Squares of differential operators for a position-dependent mass

(a) On the line, with p = −i d/dx, let H = px²p + p² + 3x⁴ − x². Enclose E₀, the infimum of ⟨H⟩.
(b) As in (a), with H = px²p + p² + 3x⁴ − 2x².
(c) As in (a), with H = px²p + p² + 3x⁴ − 4x².

Bounds are rounded outwards (lower ones down, upper ones up). Gaps and percentages come from the rounded numbers as printed.

(a) H is real, so take ψ real. Products are reduced by parts: ∫fψψ′ = −½∫f′ψ².

The squares
  3‖x²ψ − (1/3)ψ‖² = ⟨3x⁴ − 2x² + 1/3⟩
  ‖xψ′‖² = ⟨px²p⟩
  ‖ψ′ + xψ‖² = ⟨p² + x² − 1⟩
add up to ⟨H − 2/3⟩, so E₀ ≥ 2/3 > 0.6666.

Mixing xψ′ into the squares does better:
  3‖x²ψ + (17/30)xψ′ + (1/24)ψ‖² = ⟨(289/300)px²p + 3x⁴ − (97/20)x² − 21/320⟩
  (11/300)‖xψ′ − (1/44)ψ‖² = ⟨(11/300)px²p + 3/3520⟩
  ‖ψ′ + (39/20)xψ‖² = ⟨p² + (1521/400)x² − 39/20⟩
  (19/400)‖xψ‖² = ⟨(19/400)x²⟩
These add up to ⟨H − 1773/880⟩, so E₀ ≥ 1773/880 > 2.0147.

The state e^(−x²) has ⟨px²p⟩ = 3/4, ⟨p²⟩ = 1, ⟨x⁴⟩ = 3/16 and ⟨x²⟩ = 1/4, so E₀ ≤ 3/4 + 1 + 9/16 − 1/4 = 33/16 = 2.0625.

So 2.0147 ≤ E₀ ≤ 2.0625, a gap of 2.9% of the height above the least value of H's Weyl symbol (1.64). Numerically (uncertified) E₀ ≈ 2.05832. On the same scale the lower bounds 0.6666 and 2.0147 miss it by 85% and 2.7%, and the upper by 0.25%.

(b) The squares
  3‖x²ψ − (1/2)ψ‖² = ⟨3x⁴ − 3x² + 3/4⟩
  ‖xψ′‖² = ⟨px²p⟩
  ‖ψ′ + xψ‖² = ⟨p² + x² − 1⟩
add up to ⟨H − 1/4⟩, so E₀ ≥ 1/4 = 0.25.

Mixing xψ′ into the squares does better:
  3‖x²ψ + (43/75)xψ′ + (1/150)ψ‖² = ⟨(1849/1875)px²p + 3x⁴ − (128/25)x² − 17/1500⟩
  (26/1875)‖xψ′ + (1/26)ψ‖² = ⟨(26/1875)px²p − 1/1950⟩
  ‖ψ′ + (44/25)xψ‖² = ⟨p² + (1936/625)x² − 44/25⟩
  (14/625)‖xψ‖² = ⟨(14/625)x²⟩
These add up to ⟨H − 11517/6500⟩, so E₀ ≥ 11517/6500 > 1.7718.

The state e^(−5x²/6) has ⟨px²p⟩ = 3/4, ⟨p²⟩ = 5/6, ⟨x⁴⟩ = 27/100 and ⟨x²⟩ = 3/10, so E₀ ≤ 3/4 + 5/6 + 81/100 − 3/5 = 269/150 < 1.7934.

So 1.7718 ≤ E₀ ≤ 1.7934, a gap of 1.3% of the height above the least value of H's Weyl symbol (1.62). Numerically (uncertified) E₀ ≈ 1.78813. On the same scale the lower bounds 0.2500 and 1.7718 miss it by 95% and 1.0%, and the upper by 0.33%.

(c) The squares
  3‖x²ψ − (11/15)ψ‖² = ⟨3x⁴ − (22/5)x² + 121/75⟩
  ‖xψ′‖² = ⟨px²p⟩
  ‖ψ′ + (3/5)xψ‖² = ⟨p² + (9/25)x² − 3/5⟩
  (1/25)‖xψ‖² = ⟨(1/25)x²⟩
add up to ⟨H + 76/75⟩, so E₀ ≥ −76/75 > −1.014.

Mixing xψ′ into the squares does better:
  3‖x²ψ + (17/30)xψ′ − (1/10)ψ‖² = ⟨(289/300)px²p + 3x⁴ − (57/10)x² + 1/5⟩
  (11/300)‖xψ′ + (6/11)ψ‖² = ⟨(11/300)px²p − 1/110⟩
  ‖ψ′ + (13/10)xψ‖² = ⟨p² + (169/100)x² − 13/10⟩
  (1/100)‖xψ‖² = ⟨(1/100)x²⟩
These add up to ⟨H − 61/55⟩, so E₀ ≥ 61/55 > 1.109.

The state e^(−3x²/4) has ⟨px²p⟩ = 3/4, ⟨p²⟩ = 3/4, ⟨x⁴⟩ = 1/3 and ⟨x²⟩ = 1/3, so E₀ ≤ 3/4 + 3/4 + 1 − 4/3 = 7/6 < 1.167.

So 1.109 ≤ E₀ ≤ 1.167, a gap of 2.9% of the height above the least value of H's Weyl symbol (1.99). Numerically (uncertified) E₀ ≈ 1.1575. On the same scale the lower bounds −1.014 and 1.109 miss it by 109% and 2.4%, and the upper by 0.48%.